Smearing bounds for an electron gas in two bands

Point charges Z fill space on a rigid background of charge density −3/(4πr_s³), with Coulomb forces, in Hartree units. We bound the ground-state energy per particle, ε, at r_s = 0.8, 1.5, 10 and 50.

Species | Fixed share | Z | Principal masses | Statistics
A | 0.6 | 1 | 1 | Fermi, two flavours
B | 0.4 | 1 | 2, 2, 4 | Fermi, twelve flavours

Bounds are rounded outwards (lower ones down, upper ones up), and each species' trial energy is rounded up. Gaps come from the printed numbers.

Following Lieb and Narnhofer, smear each charge over a radius R, with a share Q(y) of it within yR. By Newton's theorem that lowers the repulsion, and with the self-energies Z²α/R added the electrostatic energy is positive. Here α = (1 + ∫₀¹Q²/y² dy)/2. The background costs ZβR²/(2r_s³) more, with β = ∫₀¹y² dQ. The best R = r_s∛(Zα/β) bounds the potential energy by −cZ^(5/3)/r_s, where c = (3/2)∛(α²β).

(a) The density ∝ y³(1 + 5y³)(1 − y) has Q = (21/10)y⁶ − (9/5)y⁷ + 7y⁹ − (63/10)y¹⁰, so Q²/y² = (441/100)y¹⁰ − (189/25)y¹¹ + (81/25)y¹² + (147/5)y¹³ − (2583/50)y¹⁴ + (567/25)y¹⁵ + 49y¹⁶ − (441/5)y¹⁷ + (3969/100)y¹⁸. Then 2α = 1 + 441/1100 − 63/100 + 81/325 + 21/10 − 861/250 + 567/400 + 49/17 − 49/10 + 3969/1900 = 107614843/92378000, and β = 63/40 − 7/5 + 63/11 − 21/4 = 287/440. So ∛(α/β) = 0.9630 and c ≤ 0.9073.

(b) The density ∝ (1 + y²)(1 − y) has Q = (20/7)y³ − (15/7)y⁴ + (12/7)y⁵ − (10/7)y⁶, so Q²/y² = (400/49)y⁴ − (600/49)y⁵ + (705/49)y⁶ − (760/49)y⁷ + (444/49)y⁸ − (240/49)y⁹ + (100/49)y¹⁰. Then 2α = 1 + 80/49 − 100/49 + 705/343 − 95/49 + 148/147 − 24/49 + 100/539 = 15971/11319, and β = 12/7 − 10/7 + 60/49 − 15/14 = 43/98. So ∛(α/β) = 1.172 and c ≤ 0.9034.

(c) The density ∝ (1 − y⁶)/y² has Q = (7/6)y − (1/6)y⁷, so Q²/y² = 49/36 − (7/18)y⁶ + (1/36)y¹². Then 2α = 1 + 49/36 − 1/18 + 1/468 = 30/13, and β = 7/18 − 7/54 = 7/27. So ∛(α/β) = 1.645 and c ≤ 1.0523.

The uniform ball has α = β = 3/5 and c = 9/10, the best of these. Ideal Fermi seas, with the masses' geometric mean, bound the kinetic energy by (0.6 × 0.78604 + 0.4 × 0.072096)/r_s² = 0.50046/r_s². From above, fermions take the best of a Fermi sea, a polarized one and a polarized determinant of Gaussians on a bcc lattice. The species are either mixed but independent, or apart in neutral domains, and the table has each one's energy per particle.

r_s | 0.8 | 1.5 | 10 | 50
ε ≥, (a) | −0.353 | −0.3825 | −0.08573 | −0.01795
ε ≥, (b) | −0.348 | −0.3799 | −0.08534 | −0.01787
ε ≥, (c) | −0.534 | −0.4792 | −0.10023 | −0.02085
ε ≥, uniform balls | −0.344 | −0.3776 | −0.08500 | −0.01780
A mixed | 0.746 (sea) | 0.0918 (sea) | −0.03908 (crystal) | −0.01182 (crystal)
B mixed | −0.117 (sea) | −0.1126 (polarized) | −0.04666 (crystal) | −0.01146 (crystal)
ε ≤, mixed | 0.401 | 0.0101 | −0.04211 | −0.01167
A apart | 1.154 (sea) | 0.1857 (sea) | −0.04255 (crystal) | −0.01366 (crystal)
B apart | −0.104 (sea) | −0.1073 (sea) | −0.05903 (crystal) | −0.01517 (crystal)
ε ≤, apart | 0.651 | 0.0685 | −0.04914 | −0.01426
best gap/(0.9/r_s) | 66% | 65% | 40% | 20%